The 5dσ level of ClC²²⁺ at R = 0.4 bohr

An electron in ℝ³ has H = −½Δ − 17/r_A − 6/r_B in atomic units, with A and B fixed 0.4 apart. In ξ = (r_A+r_B)/0.4 and η = (r_B−r_A)/0.4, 5dσ has axial angular momentum m = 0, 2 nodes in ξ and 2 nodes in η. We enclose the 5dσ eigenvalue E.

Bounds are rounded outwards (lower ones down, upper ones up). Gaps and percentages come from the printed numbers, unless stated otherwise.

At R = 0 the level is the 5d state of charge 23, at −529/50. 3sσ, 4pσ and 5dσ never cross, so at large R they end at −289/18 (n = 3 on A), −289/32 (n = 4 on A) and −289/50 (n = 5 on A), 5dσ with parabolic numbers n₁ = 2, n₂ = 2.

With E = −(25/2)p², 2r_Ar_B(H−E) splits into
X = −∂(ξ²−1)∂ + p²(ξ²−1) − 9.2ξ on ξ > 1 and Y = −∂(1−η²)∂ + p²(1−η²) − 4.4η on |η| < 1.
Let α be X's third eigenvalue, and β Y's third. Both grow with p, and they cancel at the p of 5dσ. So any p and λ with α ≥ λ ≥ −β prove E ≥ −(25/2)p², and the reverse inequalities prove the reverse.

For a lower bound take p = 0.975 and λ = −6.9, and put ν = 9.2/2p = 184/39 and x = 1.95(ξ−1). Expand in Laguerre functions, f = e^(−x/2) Σ cₖLₖ(x). X is the diagonal 3.9(k+1/2) − ν(ν−1) − 9.2, plus D†D with D = x d/dx + x/2 − 145/39. D†D is a sum of squares that link neighbouring k. Dropping the squares that reach k ≥ 5 can only lower X + 6.9. It leaves a diagonal tail ≥ 1.60 and this form, exact in the proof and rounded here:
−17.89c₀² − 13.99c₁² − 10.09c₂² − 6.191c₃² − 2.291c₄² + (3.718c₀ + c₁)² + (2.718c₁ + 2c₂)² + (1.718c₂ + 3c₃)² + (0.7179c₃ + 4c₄)².
Gaussian elimination, here and below on the exact form, gives the pivots −4.07 (c₀), −2.21 (c₁), 10.3 (c₂), 0.735 (c₃), 2.48 (c₄). Each negative one counts an eigenvalue under λ, and with 2 negative pivots, α ≥ −6.9.

On series Σ (2l+1)uₗPₗ(η) of Legendre polynomials, Y − 6.9 has the form Σ [(2l+1)(l²+l−11.3)uₗ² + 4.4(l+1)(uₗ−uₗ₊₁)² + 0.950625(l+1)(l+2)(uₗ−uₗ₊₂)²/(2l+3)]. Dropping the squares that reach l ≥ 6 leaves a tail ≥ 30.7 and this symmetric 6×6 band matrix:
l | diagonal | to l+1 | to l+2 | pivot
0 | −6.266 | −4.4 | −0.6338 | −6.27
1 | −13.56 | −8.8 | −1.141 | −10.5
2 | −2.237 | −13.2 | −1.630 | 4.49
3 | 38.95 | −17.6 | −2.113 | 5.48
4 | 119.5 | −22 | – | 30.1
5 | 229.8 | – | – | 198
With 2 negative pivots, β ≥ 6.9 and E ≥ −(25/2)(0.975)² ≥ −11.89.

For an upper bound keep every square, but set the coefficients with k ≥ 5 or l ≥ 6 to zero, which can only raise α and β. At p = 0.97, λ = −6.95 and ν = 460/97, X + 6.95 gives
−18.06c₀² − 14.18c₁² − 10.30c₂² − 6.417c₃² − 2.537c₄² + (3.742c₀ + c₁)² + (2.742c₁ + 2c₂)² + (1.742c₂ + 3c₃)² + (0.7423c₃ + 4c₄)² + (−0.2577c₄)²,
with pivots −4.05 (c₀), −2.20 (c₁), 10.4 (c₂), 0.509 (c₃), −3.79 (c₄), so α < −6.95. Y − 6.95 gives Σ [(2l+1)(l²+l−11.35)uₗ² + 4.4(l+1)(uₗ−uₗ₊₁)² + 0.9409(l+1)(l+2)(uₗ−uₗ₊₂)²/(2l+3)]:
l | diagonal | to l+1 | to l+2 | pivot
0 | −6.323 | −4.4 | −0.6273 | −6.32
1 | −13.72 | −8.8 | −1.129 | −10.7
2 | −2.510 | −13.2 | −1.613 | 4.11
3 | 38.57 | −17.6 | −2.091 | 1.84
4 | 121.6 | −22 | – | −153
5 | 258.7 | – | – | 271
With 3 negative pivots, β < 6.95 and E < −11.76.

Keeping N Laguerre and L Legendre terms, and tuning p, gives these bounds on E. The spreads are the distances between the two bounds on α, and on β, at the true p.
N | L | α spread | β spread | lower | upper | gap/(−E) | time
0 | 0 | – | – | −26.3 | none | – | 9 ms
4 | 4 | 3 | 0.6 | −13.2 | −11.6 | 14% | 10 ms
5 | 6 | 0.0008 | 0.002 | −11.8323 | −11.8298 | 0.021% | 9 ms
6 | 8 | 4×10⁻⁵ | 3×10⁻⁷ | −11.830610 | −11.830565 | 0.00038% | 10 ms
8 | 8 | 6×10⁻⁷ | 3×10⁻⁷ | −11.83060294 | −11.83060197 | 8.2×10⁻⁶% | 10 ms
The first row, with no squares, solves 10p + 4.6/p − 21.16/p² = 7.6. With long cuts but one whole group of squares omitted, the bound is −18.9 without D†D (60% too low), −17.4 without 4.4(1−η) (47% too low) and −12.27 without p²(1−η²) (3.7% too low).

Uncertified, the eigenfunctions of X and Y for 5dσ have ⟨ξ⟩ = 2.731, ⟨ξ²⟩ = 13.03, ⟨η⟩ = −0.228 and ⟨η²⟩ = 0.559. So ⟨1/r_A⟩ = 5(2.731 − 0.228)/(13.03 − 0.559) = 1.00, ⟨1/r_B⟩ = 5(2.731 + 0.228)/(13.03 − 0.559) = 1.19. Their unrounded values give ⟨−½Δ⟩ = 12.3 and, by the virial theorem, dE/dR = −1.3.

Changing the number of η nodes from 2, cuts that reach a gap of 0.01% before rounding give:
level | ξ, η nodes | p | N | L | E
3sσ | 2, 0 | 1.3 | 5 | 6 | [−22.648, −22.646]
4pσ | 2, 1 | 1.1 | 4 | 6 | [−15.816, −15.814]
5dσ | 2, 2 | 0.97 | 5 | 7 | [−11.831, −11.829]
6fσ | 2, 3 | 0.78 | 8 | 7 | [−7.6754, −7.6752]
7gσ | 2, 4 | 0.66 | 11 | 8 | [−5.4759, −5.4757]